Local energies of the spin-1 XXZ comb with a field along z

Each cell n ∈ ℤ has spins aₙ and bₙ of length 1 (ħ = 1), and

H = Σₙ [aˣₙaˣₙ₊₁ + aʸₙaʸₙ₊₁ + 2 aᶻₙaᶻₙ₊₁ + 0.75 (aˣₙbˣₙ + aʸₙbʸₙ) + 1.5 aᶻₙbᶻₙ − 0.5 (aᶻₙ + bᶻₙ)].

Bound the ground-state energy per cell, e, by Barta's inequality with Jastrow functions.

Bounds are rounded outwards (lower ones down, upper ones and ⟨H⟩ up), but a fraction's decimal after ≈ is rounded to the nearest. Gaps come from the printed bounds.

Turning a₁, b₂, a₃, b₄, … by π about z leaves no positive off-diagonal element. The ground state is then nonnegative, so for any ψ > 0, e is an average of the local energy Hψ/ψ per cell over configurations, and at least its minimum. For spins of length s and z component m, put ψ = φ Π √binomial(2s, s + m). A step from m to m ± 1 then contributes s ∓ m in place of a square root. A pattern lists the sites in the order a₁, b₁, a₂, … and repeats. In patterns, +, 0 and − are m = 1, 0 and −1.

For φ = 1 the local energy is 2.5 on ++, 0.75 on +0, −1 on +−, −2.25 on 0+, −6.125 on +0−+, −7 on +−−+ and −5.625 on +−−0, and a search of all patterns finds nothing lower than −7.

For φ = Πₙ u^((aᶻₙ)² + (bᶻₙ)²), lowering aᶻₙ and raising aᶻₙ₊₁ multiplies φ by u^(−2aᶻₙ + 2aᶻₙ₊₁ + 2); lowering aᶻₙ and raising bᶻₙ, by u^(−2aᶻₙ + 2bᶻₙ + 2) (with the values before the move).

pattern | local energy | at u = 5/3
++ | 2.5 | 2.5000
+0 | 0.75 | 0.7500
+− | 0.5 − 1.5u⁻² | −0.0400
0+ | −1.25 − u² | −4.0278
00 | −1.75u² | −4.8611
+−−+ | −3.5 − 3.5u⁻² | −4.7600
0+00 | −0.625 − 1.375u² | −4.4444

Each piece of the local energy depends on at most three consecutive spins, so a configuration is a path through overlapping words, and the lowest is a cycle. The table shows a few, including the lowest from a search of them all, the pattern 00, so e ≥ −175/36 ≈ −4.8611.

For φ = Πₙ u^((aᶻₙ)²) v^((bᶻₙ)²) w^(bᶻₙaᶻₙ₊₁), lowering aᶻₙ and raising aᶻₙ₊₁ multiplies φ by u^(−2aᶻₙ + 2aᶻₙ₊₁ + 2) w^(−bᶻₙ₋₁ + bᶻₙ); lowering aᶻₙ and raising bᶻₙ, by u^(−2aᶻₙ + 1) v^(2bᶻₙ + 1) w^(−bᶻₙ₋₁ + aᶻₙ₊₁).

pattern | local energy | at u = 7/5, v = 7/4, w = 7/4
++ | 2.5 | 2.5000
+0 | 1.5 − 0.75u⁻¹vw | −0.1406
+− | 0.5 − 1.5u⁻¹v⁻¹w² | −1.3750
0+ | −0.5 − 0.75uv⁻¹w − u² | −3.5100
00 | −0.75uv − u² | −3.7975
++−− | −0.5 − 2u⁻²w² | −3.6250
+0−+ | −3 − 2u⁻²w⁻¹ − 0.75u⁻¹v⁻¹w⁻¹ − 0.375u⁻¹vw⁻² | −3.9111
+−−+ | −3.5 − 2u⁻²w⁻² − 1.5u⁻¹v⁻¹w⁻² | −4.03311
0+00 | −0.25 − 0.375uv⁻¹ − 0.1875(uvw⁻¹ + uvw) − 0.5(u²w⁻¹ + u²w) | −3.8914

With words of four spins, the search finds no cycle below the pattern +−−+, so e ≥ −4.0332.

A matrix-product state of bond dimension 32 gives e ≤ −3.7177. Each row below optimizes one factor for every product of z components of its type, but for the conserved total, whose factor affects only ⟨H⟩ and is tuned for that. Distances count places in the order above. The factors printed above were simplified, so a row of the same type can do better. A gap is the distance to −3.7177 as a fraction of |e| ≈ 3.7177.

products | factors | e ≥ | gap | some lowest patterns | ⟨H⟩ in ψ | time without ⟨H⟩
one site | 3 | −4.782 | 29% | 00, +−−+ | −1.425 | 0.01 s
pairs, distance ≤ 1 | 5 | −3.974 | 6.9% | 00, ++−−, +−−+ | −1.092 | 0.02 s
pairs, distance ≤ 2 | 7 | −3.753 | 0.95% | +−00, +−−+, ++++−+−− | −3.050 | 0.09 s
pairs, distance ≤ 3 | 9 | −3.740 | 0.60% | +−−+, 0+0−, +−0+00−+ | −3.037 | 0.6 s
degree ≤ 4, distance ≤ 1 | 11 | −3.941 | 6.0% | +−−+, 0+00, 0+0− | −1.038 | 0.07 s
degree ≤ 4, distance ≤ 2 | 27 | −3.733 | 0.41% | +−, +−00, +−−+ | −3.184 | 3 s

So local energies and that state give −3.733 ≤ e ≤ −3.7177. The lower bound comes from the optimized factors of the row “degree ≤ 4, distance ≤ 2”, by a separate certificate that is not printed. For comparison, locally translation-invariant density matrices on six spins give e ≥ −3.7213 (2 s), a gap of 0.0036, which is 4.3 times narrower than the 0.0153 of local energies. Altogether, with those density matrices, −3.7213 ≤ e ≤ −3.7177.